Heat-bath dynamics of sequences of 4 letters with forbidden neighbours

Each site of an infinite chain holds one of a, b, c, d. There may be no string cc or db. All allowed configurations have equal weight. At rate 1 each site is redrawn given all the others. Bound the generator's gap Δ in equilibrium.

All bounds are rounded outwards (lower ones down, upper ones up). The percentage width comes from the printed bounds, as does the percentage after “at least”, which is rounded down.

Minus the generator is H = Σhᵢ, with projectors hᵢ = 1 − (conditional average over site i). In each context, with a dot for that site, the odds of a:b:c:d are
1:1:1:1 in a·a a·d b·a b·d
1:1:1:0 in a·b b·b
1:1:0:1 in a·c b·c c·a c·c c·d
1:1:0:0 in c·b
1:0:1:1 in d·a d·d
1:0:1:0 in d·b
1:0:0:1 in d·c
The moves connect all fillings of 2 or more sites, so only constants are invariant.

Path coupling gives Δ ≥ κ if a one-site difference between two copies always heals faster, by κ, than it spreads. The same update rule extends to forbidden configurations, so the copies may pass through those. The difference heals at rate 1, and spreads at the total variation by which it shifts a neighbour's law. When the site beyond is a, b, c, d, that is:
difference | left | right | worst total
a/b | 1/4, 1/4, 1/3, 1/3 | 0, 0, 0, 0 | 1/3
a/c | 1/4, 1/4, 0, 1/3 | 1/4, 1/3, 0, 1/4 | 2/3
a/d | 0, 0, 0, 0 | 1/4, 1/3, 1/3, 1/4 | 1/3
b/c | 1/3, 1/3, 1/3, 1/2 | 1/4, 1/3, 0, 1/4 | 5/6
b/d | 1/4, 1/4, 1/3, 1/3 | 1/4, 1/3, 1/3, 1/4 | 2/3
c/d | 1/4, 1/4, 0, 1/3 | 1/3, 1/2, 1/3, 1/3 | 5/6
So κ = 1 − 5/6 = 1/6.

H² is H plus anticommutators, and only nearby ones can be negative. They obey {hᵢ,hⱼ} ≥ −c(hᵢ + hⱼ), with c the largest canonical correlation below 1 between the two sites, given the rest. The leading cases, one for each nonzero value:
context | joint weights | c²
a··a | [[1,1,1,1], [1,1,1,1], [1,1,0,1], [1,0,1,1]] | (36x − 1)(9x − 1) = 0, x = 1/9
a··b | [[1,1,1,0], [1,1,1,0], [1,1,0,0], [1,0,1,0]] | (36x − 1)(6x − 1) = 0, x = 1/6
a··c | [[1,1,0,1], [1,1,0,1], [1,1,0,1], [1,0,0,1]] | 1/12
d··b | [[1,1,1,0], [0,0,0,0], [1,1,0,0], [1,0,1,0]] | (36x − 1)(4x − 1) = 0, x = 1/4
So c ≤ 1/2: H² ≥ (1 − 2c)H just fails.

The transfer matrix on a, b, c, d is [[1,1,1,1], [1,1,1,1], [1,1,0,1], [1,0,1,1]]. From x(x³ − 3x² − 2x + 1) = 0 its top eigenvalue is 3.491, with left vector (1, 0.7135, 0.7773, 1) and right (1, 1, 0.7773, 0.7135). Unrounded, these give P(aa) = 0.0945, P(ab) = 0.0945, P(ac) = 0.0735, P(ad) = 0.0674, P(ba) = 0.0674, P(bb) = 0.0674, P(bc) = 0.0524, P(bd) = 0.0481, P(ca) = 0.0735, P(cb) = 0.0735, P(cd) = 0.0524, P(da) = 0.0945, P(dc) = 0.0735, P(dd) = 0.0674.

Upper bounds. A test function Σₓe^(ikx)uₓ gives Δ ≤ f/S, its Dirichlet form over its variance, per site. Below, [w] is 1 where the string w occurs and 0 elsewhere. For u = [c] at k = π, f sums probability × rate × |change|² over one direction of each move that contributes: a(c→a)a 0.0271 × 1/4 × 1; a(c→a)b 0.0271 × 1/3 × 1; a(c→a)d 0.0193 × 1/4 × 1; a(c→b)a 0.0271 × 1/4 × 1; a(c→b)b 0.0271 × 1/3 × 1; a(c→b)d 0.0193 × 1/4 × 1; a(d→c)a 0.0271 × 1/4 × 1; a(d→c)d 0.0193 × 1/4 × 1; b(c→a)a 0.0193 × 1/4 × 1; b(c→a)b 0.0193 × 1/3 × 1; b(c→a)d 0.0138 × 1/4 × 1; b(c→b)a 0.0193 × 1/4 × 1; b(c→b)b 0.0193 × 1/3 × 1; b(c→b)d 0.0138 × 1/4 × 1; b(d→c)a 0.0193 × 1/4 × 1; b(d→c)d 0.0138 × 1/4 × 1; d(c→a)a 0.0271 × 1/3 × 1; d(c→a)b 0.0271 × 1/2 × 1; d(c→a)d 0.0193 × 1/3 × 1; d(d→c)a 0.0271 × 1/3 × 1; d(d→c)d 0.0193 × 1/3 × 1. S is the Fourier sum of the covariances at all distances, and both come from unrounded values. The best few distinct bounds from each length of string, with k the best multiple of π/2 or π/3 for each u:
u | mean | covariance at distance 0, 1, … | k | S | f | Δ ≤
[c] | 0.199 | 0.160, −0.0397, 0.00934 | π | 0.2636 | 0.1350 | 0.513
[a] − [c] | 0.131 | 0.512, −0.0695, 0.0141 | π | 0.689 | 0.479 | 0.696
[b] − [c] | 0.0361 | 0.433, −0.0597, 0.0186 | π | 0.601 | 0.366 | 0.609
[b] − [d] | 0 | 0.471, 0.0867, 0.00662 | 0 | 0.660 | 0.419 | 0.635
[bb] | 0.0674 | 0.0629, 0.0148, 0.000987 | 0 | 0.0948 | 0.115 | 1.22
[cb] | 0.0735 | 0.0681, −0.00540, 0.000632 | π | 0.0807 | 0.0899 | 1.12
Optimizing u on 2, 3, 4, 5 sites (10, 35, 122, 426 parameters, 0.7 s) gives Δ ≤ 0.493, 0.4836, 0.4835, 0.4835 at k = π.

Lower bounds. Let εₘ be the least nonzero level of m consecutive terms with the worst fixed boundary. Terms more than 1 apart commute, so their products are ≥ 0, and ‖h‖ ≤ 1. Squaring the block and adding its translates, as Knabe did, then gives Δ ≥ (mεₘ − 1)/(m − 1). Gosset and Mozgunov's weights j(m + 1 − j) on the terms give (25/21)(ε₄ − 1/5) at m = 4. A semidefinite program also finds a γ for which H² − γH splits into positive m-term pieces and positive distant products, so Δ ≥ γ.
m | largest matrix | εₘ ≥ | that boundary | Knabe | Gosset–Mozgunov | unknowns in the program | γ | seconds
2 | 14 | 1/2 | d…b | none | none | 54 | 0.344 | 0.09
3 | 49 | 0.5082 | d…b | 0.2623 | 0.289 | 869 | 0.4765 | 0.7
4 | 171 | 0.5011 | d…b | 0.3348 | 0.358 | – | not run | 0.1

So 0.4765 ≤ Δ ≤ 0.4835, a width of 1.4% of the upper bound. The level ε₄ exceeds Δ by at least 3.6%.